Which solvable potential comes closest to the Cornell potential for bottomonium?

In the continuum in three dimensions, H = −0.2∇² + V(r), in GeV and GeV⁻¹, for two quarks of mass 5, with V(r) = −0.6/r + 0.2r. With n radial nodes, bound the levels (n = 0, ℓ = 3), (n = 1, ℓ = 2), (n = 3, ℓ = 0) and (n = 2, ℓ = 3) by pointwise comparison with solvable potentials. Errors, in brackets, are relative to the kinetic energy.

Bounds are rounded outwards (lower ones down, upper ones up). Errors and the gap come from the printed numbers.

Let U be V plus the centrifugal term. If U − W ≥ c everywhere, min–max puts each level above c plus W's level, and U − W ≤ c puts it below. Each c is proved in interval arithmetic, for rounded parameters. Only some of the forms tried are listed. On each side the last is the best, leaving aside any that barely improves on a simpler one. Errors are measured from the middle of the node count's interval.

For n = 0, ℓ = 3, U = −0.6/r + 0.2r + 2.4/r², and a validated node count gives 0.80863 < E < 0.80864, with a kinetic energy near 0.411.
- The Coulomb form, W = 0.2[s(s − 1)/r² − b/r], has the level 0.2[−b²/(2n + 2s)²]. With s = 4 and b = 11.2: W = 2.4/r² − 2.24/r and U − W ≥ 1.1454, tightest at r ≈ 2.9. Adding 0.2[−(11.2/8)²] ≈ −0.3920 gives E ≥ 0.753 (14%).
- The Pöschl–Teller form, W = 0.2[α²s(s − 1)/sinh²(αr) − α²b(b + 1) sech²(αr)], has the level 0.2[−α²(b − s − 2n)²] if b > s + 2n. With α = 0.2, s = 3.49 and b = 12.9: W = 0.0695208/sinh²(0.2r) − 1.43448 sech²(0.2r) and U − W ≥ 1.5136, tightest at r ≈ 3.8. Adding 0.2[−(0.2·9.41)²] ≈ −0.70838 gives E ≥ 0.8052 (0.84%).
- From below, the search found no gain from moving s away from 4 in the Coulomb form.
- The oscillator form, W = 0.2[s(s − 1)/r² + b²r²], has the level 0.2[b(4n + 2s + 1)]. With s = 4 and b = 0.456: W = 2.4/r² + 0.0415872r² and U − W ≤ 0.0269, tightest at r ≈ 3.1. Adding 0.2[0.456·9] ≈ 0.8208 gives E ≤ 0.848 (9.6%).
- The trigonometric Rosen–Morse form, W = 0.2[s(s − 1)α²/sin²(αr) − bα cot(αr)], has the level 0.2[−b²/(2n + 2s)² + α²(n + s)²] inside a wall at π/α. With α = 0.31, s = 4.85 and b = 11.6: W = 0.35888545/sin²(0.31r) − 0.7192 cot(0.31r) and U − W ≤ 0.64585, tightest at r ≈ 2.3 and 3.9. Adding 0.2[1.5035² − (11.6/9.7)²] ≈ 0.16608 gives E ≤ 0.8120 (0.82%).
- From above, the search found no gain from moving s away from 4 in the oscillator form.
The gap is 1.7%. This is how far the two best curves lie from U:
r | 1.6 | 2.2 | 3 | 3.9 | 4.9
probability inside r | 2% | 15% | 50% | 85% | 98%
Pöschl–Teller, below | 0.00976 | 0.00179 | 0.00229 | 0.00004 | 0.01182
trigonometric Rosen–Morse, above | 0.01880 | 0.00019 | 0.00131 | 0.00001 | 0.01091

For n = 1, ℓ = 2, U = −0.6/r + 0.2r + 1.2/r², and a validated node count gives 0.9162 < E < 0.9163, with a kinetic energy near 0.453.
- Coulomb, with s = 3 and b = 11.2: W = 1.2/r² − 2.24/r and U − W ≥ 1.1454, tightest at r ≈ 2.9. Adding 0.2[−(11.2/8)²] ≈ −0.3920 gives E ≥ 0.753 (36%).
- Pöschl–Teller, with α = 0.21, s = 2.48 and b = 12.6: W = 0.032372928/sinh²(0.21r) − 1.5113952 sech²(0.21r) and U − W ≥ 1.4876, tightest at r ≈ 1.4 and 4.3. Adding 0.2[−(0.21·8.12)²] ≈ −0.5815 gives E ≥ 0.906 (2.3%).
- Oscillator, with s = 3 and b = 0.404: W = 1.2/r² + 0.0326432r² and U − W ≤ 0.131, tightest at r ≈ 3.7. Adding 0.2[0.404·11] ≈ 0.8888 gives E ≤ 1.020 (23%).
- Trigonometric Rosen–Morse, with α = 0.34, s = 3.65 and b = 9.32: W = 0.2236282/sin²(0.34r) − 0.63376 cot(0.34r) and U − W ≤ 0.6284, tightest at r ≈ 1.4 and 4.3. Adding 0.2[1.581² − (9.32/9.3)²] ≈ 0.2991 gives E ≤ 0.928 (2.6%).

For n = 3, ℓ = 0, U = −0.6/r + 0.2r, and a validated node count gives 1.0987 < E < 1.0988, with a kinetic energy near 0.546.
- Coulomb, with s = 1 and b = 11.1: W = −2.22/r and U − W ≥ 1.1384, tightest at r ≈ 2.8. Adding 0.2[−(11.1/8)²] ≈ −0.3850 gives E ≥ 0.753 (63%).
- Pöschl–Teller, with α = 0.43, s = 0.59 and b = 8.27: W = −0.008945462/sinh²(0.43r) − 2.834994042 sech²(0.43r) and U − W ≥ 0.9883, tightest at r ≈ 0.16 and 4.2. Adding 0.2[−(0.43·1.68)²] ≈ −0.1044 gives E ≥ 0.883 (40%).
- Oscillator, with s = 1 and b = 0.352: W = 0.0247808r² and U − W ≤ 0.2653, tightest at r ≈ 4.6. Adding 0.2[0.352·15] ≈ 1.0560 gives E ≤ 1.322 (41%).
- Trigonometric Rosen–Morse, with α = 0.39, s = 1.44 and b = 5.8: W = 0.019274112/sin²(0.39r) − 0.4524 cot(0.39r) and U − W ≤ 0.6783, tightest at r ≈ 0.48 and 5.1. Adding 0.2[1.7316² − (5.8/8.88)²] ≈ 0.5144 gives E ≤ 1.193 (17%).

For n = 2, ℓ = 3, U = −0.6/r + 0.2r + 2.4/r², and a validated node count gives 1.3430 < E < 1.3431, with a kinetic energy near 0.556.
- Coulomb, with s = 4 and b = 18.2: W = 2.4/r² − 3.64/r and U − W ≥ 1.5594, tightest at r ≈ 3.9. Adding 0.2[−(18.2/12)²] ≈ −0.4601 gives E ≥ 1.099 (44%).
- Pöschl–Teller, with α = 0.14, s = 3.37 and b = 22.5: W = 0.031308648/sinh²(0.14r) − 2.0727 sech²(0.14r) and U − W ≥ 2.2291, tightest at r ≈ 2.0 and 6.1. Adding 0.2[−(0.14·15.13)²] ≈ −0.8974 gives E ≥ 1.331 (2.2%).
- Oscillator, with s = 4 and b = 0.334: W = 2.4/r² + 0.0223112r² and U − W ≤ 0.3223, tightest at r ≈ 5.0. Adding 0.2[0.334·17] ≈ 1.1356 gives E ≤ 1.458 (21%).
- Trigonometric Rosen–Morse, with α = 0.26, s = 5.08 and b = 14.6: W = 0.280220928/sin²(0.26r) − 0.7592 cot(0.26r) and U − W ≤ 0.8947, tightest at r ≈ 6.0. Adding 0.2[1.8408² − (14.6/14.16)²] ≈ 0.4651 gives E ≤ 1.360 (3.0%).

By these comparisons, the step from (n = 0, ℓ = 3) up to (n = 1, ℓ = 2) is between 0.094 and 0.123, which proves their order.